The order of the low levels of two electrons on charges 1/2, 3/2 and 1/2 (isosceles triangle with apex angle 120°, R = 1.5 bohr)

Two electrons move in the continuum around fixed point charges: X(1) and X(3) are each a distance R from X(2), at an angle of 120°, where R = 1.5. In atomic units Ĥ = h₁ + h₂ + 1/r₁₂, with h = −∇²/2 − (1/2)/r_X(1) − (3/2)/r_X(2) − (1/2)/r_X(3). Energies omit the Coulomb energy among the centres, 2·(3/4)/1.5 + (1/4)/2.598 ≈ 1.096. The point group is C2v, with X(1) at (0, 1.30, −0.45), X(2) at (0, 0, 0.30) and X(3) at (0, −1.30, −0.45). Levels are numbered 1¹A₁, 2¹A₁, … in each sector. How much of their order can be proved?

Bounds are rounded outwards (lower ones down, upper ones up). Gaps come from the printed numbers.

The states of h below −0.156 are counted by the eigenvalues above 1 of its Birman–Schwinger kernel. Expanding that in 1518 Sturmians, with a bound on the rest, shows that eigenvalue number 31 is at most 0.914, so there are only 30: 13×a₁ + 7×b₂ + 7×b₁ + 3×a₂. Gaussian orbitals |i⟩ approximate those, and 6×a₁ + 3×b₁ + 3×b₂ + a₂ more allow for correlation. Bounds on their residuals prove h ≥ Σ eᵢ|i⟩⟨i| − 0.156(1 − P), where P projects on all 43. These are the main ones used below, with their radius about the centre of charge, their mean inverse distance from each kind of centre (which shows where they sit) and their e:

orbital | √⟨r²⟩ | ⟨1/r_X(1)⟩ | ⟨1/r_X(2)⟩ | e
1a₁ | 1.11 | 0.68 | 1.53 | −1.7873
1b₂ | 2.25 | 0.66 | 0.56 | −0.8096
2a₁ | 2.44 | 0.52 | 0.59 | −0.7282
1b₁ | 2.60 | 0.42 | 0.51 | −0.6610
3a₁ | 3.3 | 0.35 | 0.49 | −0.5923

Without repulsion a configuration has its bare energy, the sum of its e. A state with an electron outside P is only known to lie above −1.7873 − 0.156 = −1.9433, a ceiling on every bound from these orbitals. Bazley's projection restores part of the repulsion: by Cauchy–Schwarz, 1/r₁₂ is at least the operator that is (Q r₁₂ Q)⁻¹ on a set Q of configurations and 0 elsewhere, so that replacement lowers every level. Here Q holds all 1849 products, and the true Ĥ in the same space gives upper bounds (26 s). Each gap is relative to the level's distance below the one-electron ion at −1.787.

level | leading configuration (uncertified) | its bare energy | lower | upper | gap
1¹A₁ | (1a₁)² 91% | −1.7873 − 1.7873 = −3.5746 | −2.765 | −2.730 | 3.7%
1³B₂ | 1a₁ 1b₂ 92% | −1.7873 − 0.8096 = −2.5969 | −2.168 | −2.163 | 1.3%
1³A₁ | 1a₁ 2a₁ 82% | −1.7873 − 0.7282 = −2.5155 | −2.121 | −2.116 | 1.5%
1¹B₂ | 1a₁ 1b₂ 78% | −1.7873 − 0.8096 = −2.5969 | −2.107 | −2.094 | 4.2%
1³B₁ | 1a₁ 1b₁ 85% | −1.7873 − 0.6610 = −2.4483 | −2.066 | −2.062 | 1.5%
2¹A₁ | 1a₁ 2a₁ 66% | −1.7873 − 0.7282 = −2.5155 | −2.064 | −2.054 | 3.7%
2³A₁ | 1a₁ 3a₁ 79% | −1.7873 − 0.5923 = −2.3796 | −2.052 | −2.049 | 1.1%
1¹B₁ | 1a₁ 1b₁ 71% | −1.7873 − 0.6610 = −2.4483 | −2.038 | −2.032 | 2.4%
3¹A₁ | 1a₁ 3a₁ 66% | −1.7873 − 0.5923 = −2.3796 | −2.024 | −2.017 | 3.0%

The same calculation puts every other level at −1.944 or above, so exactly 5·1 + 4·3 = 17 states lie lower, counting each level's spin and spatial degeneracy. The proved order is 1¹A₁ < 1³B₂ < 1³A₁ < 1¹B₂ < {1³B₁, 2¹A₁} < 2³A₁ < 1¹B₁ < 3¹A₁, with overlapping enclosures in braces. Repulsion puts 1³A₁ below 1¹B₂, although 1a₁ 2a₁ starts 0.0814 above 1a₁ 1b₂.

Separate Temple–Lehmann bounds with correlated Gaussians narrow 1¹A₁ to [−2.73391217, −2.73390952], 1³B₂ to [−2.1641656, −2.1641417], 1³A₁ to [−2.117816, −2.117572], 2¹A₁ to [−2.05649, −2.05614] and 3¹A₁ to [−2.01911, −2.01875]. That sharpens the order to 1¹A₁ < 1³B₂ < 1³A₁ < 1¹B₂ < 1³B₁ < 2¹A₁ < 2³A₁ < 1¹B₁ < 3¹A₁.

Where one configuration makes up at least half of both a triplet and a singlet of the same symmetry, the best of these enclosures test Hund's rule. The means are those of the pure configuration in each spin:

configuration | levels | ⟨r₁₂⟩ | ⟨1/r₁₂⟩ | singlet − triplet | lower level
1a₁ 1b₂ | 1³B₂, 1¹B₂ | 2.49, 2.14 | 0.471, 0.612 | [0.0571417, 0.0701656] | triplet
1a₁ 2a₁ | 1³A₁, 2¹A₁ | 2.64, 2.38 | 0.447, 0.583 | [0.061082, 0.061676] | triplet
1a₁ 1b₁ | 1³B₁, 1¹B₁ | 2.72, 2.48 | 0.436, 0.529 | [0.024, 0.034] | triplet
1a₁ 3a₁ | 2³A₁, 3¹A₁ | 3.21, 3.12 | 0.367, 0.456 | [0.02989, 0.03325] | triplet